Do 5fπ and 6hσ cross in NBe¹⁰⁺?

An electron in ℝ³ has H = −½Δ − 7/r_A − 4/r_B in atomic units, with A and B fixed R apart. In ξ = (r_A+r_B)/R and η = (r_B−r_A)/R, the level 5fπ has axial angular momentum m = 1, one node in ξ and 2 nodes in η, and 6hσ has m = 0, no node in ξ and 5 nodes in η (the names are those of the united atom). Are their energies E(R) ever equal?

Bounds are rounded outwards (lower ones down, upper ones up). The column "apart by at least" and the percentage come from the printed bounds.

5fπ starts from charge 11's 5f as −121/50 − 0.1291R². 3pπ, 4dπ and 5fπ never cross, so at large R they end at −49/18 (n = 3 on A), −49/32 (n = 4 on A) and −49/50 (n = 5 on A), 5fπ with parabolic numbers n₁ = 1, n₂ = 2. There it is about −49/50 − 4/R − 30/(7R²).
6hσ starts from charge 11's 6h as −121/72 − 0.02437R². The levels 1sσ, 2pσ, … differ only in η nodes and never cross. At large R the first 5 go to A's n = 1 to 3 and B's n = 1 to 2, so 6hσ ends at −49/32 on A, with n = 4 and parabolic numbers n₁ = 0, n₂ = 3. There it is about −49/32 − 4/R − 72/(7R²).
These series put 5fπ lower at small R and 6hσ lower at large R.

With E = −2p²/R², 2r_Ar_B(H−E) is the sum of X = −∂(ξ²−1)∂ + m²/(ξ²−1) + p²(ξ²−1) − 11Rξ on ξ > 1 and Y = −∂(1−η²)∂ + m²/(1−η²) + p²(1−η²) − 3Rη on |η| < 1. 5fπ pairs X's second eigenvalue α with Y's third β, and 6hσ the lowest with the sixth. As α + β grows with p and vanishes at the level, a level is above a trial energy exactly when its α + β > 0 there. On Laguerre and Legendre series, X and Y are diagonal plus a sum of squares. Dropping the squares beyond a cut gives exact floors under α and β, and zeroing the coefficients beyond it gives ceilings.
At R = 3 and p = 3.2, 5fπ has α ≤ −20.3 and β ≤ 18.3, so α + β ≤ −2; 6hσ has α ≥ −33.3 and β ≥ 35.4, so α + β ≥ 2.1. So 5fπ < −2(3.2/3)² < 6hσ.
At R = 5 and p = 5.5, 5fπ has α ≥ −24 and β ≥ 30, so α + β ≥ 6; 6hσ has α ≤ −48.9 and β ≤ 46.8, so α + β ≤ −2.1. So 6hσ < −2(5.5/5)² < 5fπ.
Hence they cross between 3 and 5. At 5, cuts at N Laguerre and L Legendre terms give:
N | L | 6hσ | 5fπ | apart by at least | time
3 | 7 | [−4.06, −2.37] | [−2.08, −2.05] | 0.29 | 10 ms
3 | 9 | [−2.76, −2.59] | [−2.08, −2.05] | 0.51 | 10 ms
4 | 11 | [−2.626, −2.620] | [−2.057, −2.056] | 0.563 | 10 ms

Bisecting [3, 5], with cuts that enclose each level to 1/30 of their difference before rounding:
R | 5fπ | 6hσ | lower | N, L (each the larger of the two levels')
4 | [−2.25, −2.24] | [−2.43, −2.42] | 6hσ | 4, 11
3.5 | [−2.35, −2.34] | [−2.24, −2.23] | 5fπ | 4, 10
3.8 | [−2.287, −2.285] | [−2.355, −2.354] | 6hσ | 4, 11
3.6 | [−2.325, −2.323] | [−2.274, −2.273] | 5fπ | 4, 11
3.7 | [−2.305, −2.304] | [−2.316, −2.314] | 6hσ | 4, 11
3.65 | [−2.315, −2.314] | [−2.295, −2.294] | 5fπ | 4, 11
3.68 | [−2.3087, −2.3086] | [−2.3068, −2.3067] | 5fπ | 5, 12
3.69 | [−2.3069, −2.3066] | [−2.3109, −2.3107] | 6hσ | 4, 12
A crossing lies in [3.68, 3.69], a range of 0.27%. The product RE falls as R grows, by the virial theorem, so the energy there is between 3.69×(−2.3068)/3.68 ≥ −2.314 and 3.68×(−2.3086)/3.69 ≤ −2.302, using long cuts for 5fπ's floor at 3.69 and its ceiling at 3.68.

There, uncertified, 5fπ has kinetic energy 1.61, ⟨ξ⟩ = 1.59 and ⟨η⟩ = −0.32 in its eigenfunctions of X and Y, and 6hσ has 3.81, 1.28 and −0.08, so the slopes differ by 2.20/3.68 ≈ 0.60.

Since RE falls, on a stretch [x, y] the difference 5fπ − 6hσ is at least (y × 5fπ's floor at y − x × 6hσ's ceiling at x)/y:
on [7, 10], (7×2.46 − 10×1.52)/10 ≥ 0.202;
on [5, 7], (5×2.62 − 7×1.77)/7 ≥ 0.101.
That excludes a crossing from 5 to 10.